Delsarte–Yudin and Cohn–Woo three-point bounds for 55 particles on the sphere S⁷ with the Yukawa repulsion exp(−1.2r)/r

N = 55 classical particles lie on the unit sphere in ℝ⁸, and r is the chord between two. The energy E sums exp(−1.2r)/r over all 1485 pairs, and E₀ is its minimum.

Bounds are rounded outwards (lower ones down, upper ones up). The percentages that pairs and triples leave or close come from the printed bounds, and shares of the slack are rounded so that they add up.

Write exp(−1.2r)/r as f(t), with t = x·y = 1 − r²/2. The zonal polynomials of S⁷ are P₁ = t, P₂ = (8t² − 1)/7, P₃ = (10t³ − 3t)/7, P₄ = (40t⁴ − 20t² + 1)/21, P₅ = (56t⁵ − 40t³ + 5t)/21, … By the addition theorem, each structure factor S_k = 1 + (2/55) Σ_pairs P_k(t) is a sum of squares. For h = Σ c_k P_k,
E = 1512.5 c₀ − 27.5 h(1) + Σ_pairs (f − h) + 27.5 Σ_(k≥1) c_k S_k,
so E₀ ≥ 1512.5 c₀ − 27.5 h(1) if h ≤ f and c₁, c₂, … ≥ 0.

Where should h touch f? The uniform moments are ⟨t^j⟩ = 0, 1/8, 0, 3/80, 0, … If S₁ to S_m vanished, a particle's 54 partners would have Σ t^j = 55⟨t^j⟩ − 1 = −1, 47/8, −1, 17/16, −1, … up to j = m. Rule m, the Gauss or Radau quadrature for these sums, puts w partners at each root t of a polynomial. As f's derivatives are nonnegative, its Hermite interpolant there is an h ≤ f. Each has c_k ≥ 0, and proves E₀ ≥ 27.5 Σ w f. The last column is the rule's own 1 + Σ w P_(m+1)(t), which no real configuration can make negative. All entries are calculated from the unrounded t and w.
m | polynomial | t (w) | f(t) | lower bound | S_(m+1)
1 | 54t + 1 | −0.019 (54) | 0.1264 | 187.6 | −6.7
2 | (t + 1)(424t − 39) | −1 (5.46), 0.092 (48.54) | 0.04536, 0.1473 | 203.3 | −6.3
3 | 368t² + 56t − 39 | −0.410 (22.35), 0.258 (31.65) | 0.07935, 0.1904 | 214.45 | −0.55
4 | (t + 1)(390t² + 34t − 39) | −1 (0.48), −0.363 (23.93), 0.276 (29.6) | 0.04536, 0.08354, 0.1960 | 215.073 | 1.1
At m = 5, 110t³ + 280t² + 23t − 28 has a root outside (−1, 1). Rule 4 has S₆ = 2.7, S₇ = 0.10, S₈ = 0.86, S₉ = 0.73, S₁₀ = 1.7, and nothing negative up to k = 18, so by duality those degrees add nothing.

For an explicit h of degree 4, round the nodes to −1, −0.4, −0.4, 0.3, 0.3 (doubled where h is tangent). Calculated unrounded and shown to 6 decimals, f's divided differences are
order 0: 0.045359, 0.080235, 0.080235, 0.204314, 0.204314
order 1: 0.058127, 0.086195, 0.177256, 0.353151
order 2: 0.04678, 0.130087, 0.251279
order 3: 0.064082, 0.173131
order 4: 0.083884
h = 0.045359 + 0.058127(t + 1) + 0.04678(t + 1)(t + 0.4) + 0.064082(t + 1)(t + 0.4)² + 0.083884(t + 1)(t + 0.4)²(t − 0.3)
= 0.128425 + 0.174401t + 0.19736t² + 0.189908t³ + 0.083884t⁴
= 0.15624 + 0.231374 P₁ + 0.209389 P₂ + 0.132936 P₃ + 0.044039 P₄.
Here f − h = (t + 1)(t + 0.4)²(t − 0.3)² f⁽⁵⁾(ξ)/120 ≥ 0, h(1) = 0.77398 and E₀ ≥ 215.02.

Could real particles follow rule 4? Call its shells A, B, C. The polynomials ℓ_a = Σ ℓ_ak P_k that are 1 on shell a and 0 on the others are 0.0308 + 0.1073 P₁ + 1.0765 P₂, 0.3703 − 1.7806 P₁ − 2.1509 P₂, 0.599 + 1.6734 P₁ + 1.0744 P₂. Sums of their products would be uniform averages, so a pair in shell c, at t, would carry 55 Σ ℓ_ak ℓ_bk P_k(t)/n_k − ℓ_a(1)δ_bc − ℓ_b(1)δ_ac triangles with the other sides a and b, where n_k = 1, 8, 35 counts harmonics. The table uses the unrounded t and ℓ, and takes each triangle on one of its sides.
ab on c | Gram determinant | count
AA on A | −4 | −0.635
AB on A | −1.857 | 1.862
AC on A | −0.525 | −1.75
BB on A | −0.527 | −6.988
BC on A | −0.008 | 29.052
CC on A | −0.304 | 2.295
BB on B | 0.51 | 6.81
BC on B | 0.733 | 16.256
CC on B | 0.661 | 12.762
CC on C | 0.814 | 18.243
The count is negative for AA on A, AC on A and BB on A. The count is positive, although a negative determinant forbids the triangle, for AB on A, BC on A and CC on A.

For three distinct particles x, y, z let u = x·y, v = x·z, p = y·z − uv and q = (1 − u²)(1 − v²). The zonal polynomials of the azimuths about x become Q₀ = 1, Q₁ = p, Q₂ = (7p² − q)/6, Q₃ = (3p³ − pq)/2, Q₄ = (33p⁴ − 18p²q + q²)/16, Q₅ = (143p⁵ − 110p³q + 15pq²)/48, … Averaged over triples, M_k[i, j] = 53⟨u^i v^j Q_k⟩ + ⟨u^(i+j) (1 − u²)^k⟩ is positive semidefinite, by the same addition theorem, and the Gram determinant requires q ≥ p². A semidefinite program adds this up to total degree D, and interval arithmetic verifies its bound.
D | moments | nearest shells t (w) with w > 0.06, uncertified | lower bound | seconds
8 | 40 | −1 (0.4), −0.83 (0.2), −0.36 (23.9), 0.28 (29.5) | 215.137 | 0.5
10 | 66 | −1 (0.2), −0.84 (0.7), −0.37 (21.4), −0.18 (2.8), 0.28 (28.9) | 215.207 | 0.9
12 | 101 | …, −0.87 (0.2), −0.55 (4.4), −0.31 (20.3), 0.11 (1.6), 0.29 (27.4) | 215.255 | 3.9
14 | 146 | …, −0.59 (2.8), −0.34 (19.9), −0.09 (2.3), 0.17 (3.8), 0.29 (24.8) | 215.283 | 10
16 | 203 | …, −0.4 (6.5), −0.29 (14.9), 0.07 (1.2), 0.25 (14.5), 0.31 (13.5) | 215.288 | 28

The best of 1000 numerical descents has, numerically, 14 kinds of site, with t from −0.87 to 0.383. Its verified energy gives 215.288 ≤ E₀ ≤ 215.565. Random positions average 240.98, so the correlation energy (the amount that the upper bound saves) is 25.42. Pairs alone leave 1.9% of the correlation energy. Triples close 13.0% of that at D = 8, 27.2% at D = 10, 37.0% at D = 12, 42.7% at D = 14 and 43.7% at D = 16, leaving 1.1%.

At D = 10 the gain over pairs (uncertified) falls to 83% without M₀, 18% without M₁, 42% without M₂ and 33% without M₃. It stays above 95% without any one of q ≥ p², M₄ and M₅. At D = 16, S₁ to S₆ are 0, 0.00037, 0, 0.041, 1.3, 2.2 in the relaxed optimum (where 0 means under 10⁻⁴) and 5.7×10⁻⁸, 0.00061, 0.0025, 0.053, 1.6, 1.6 in the trial. On the trial, the certificate's slack comes from penalized triangles (38%), M₃ (28%), M₂ (15%), M₄ (12%) and smaller terms (7%). No pair's slack can exceed the gap, so interval bounds on it show that a ground state has every r ≥ 0.27.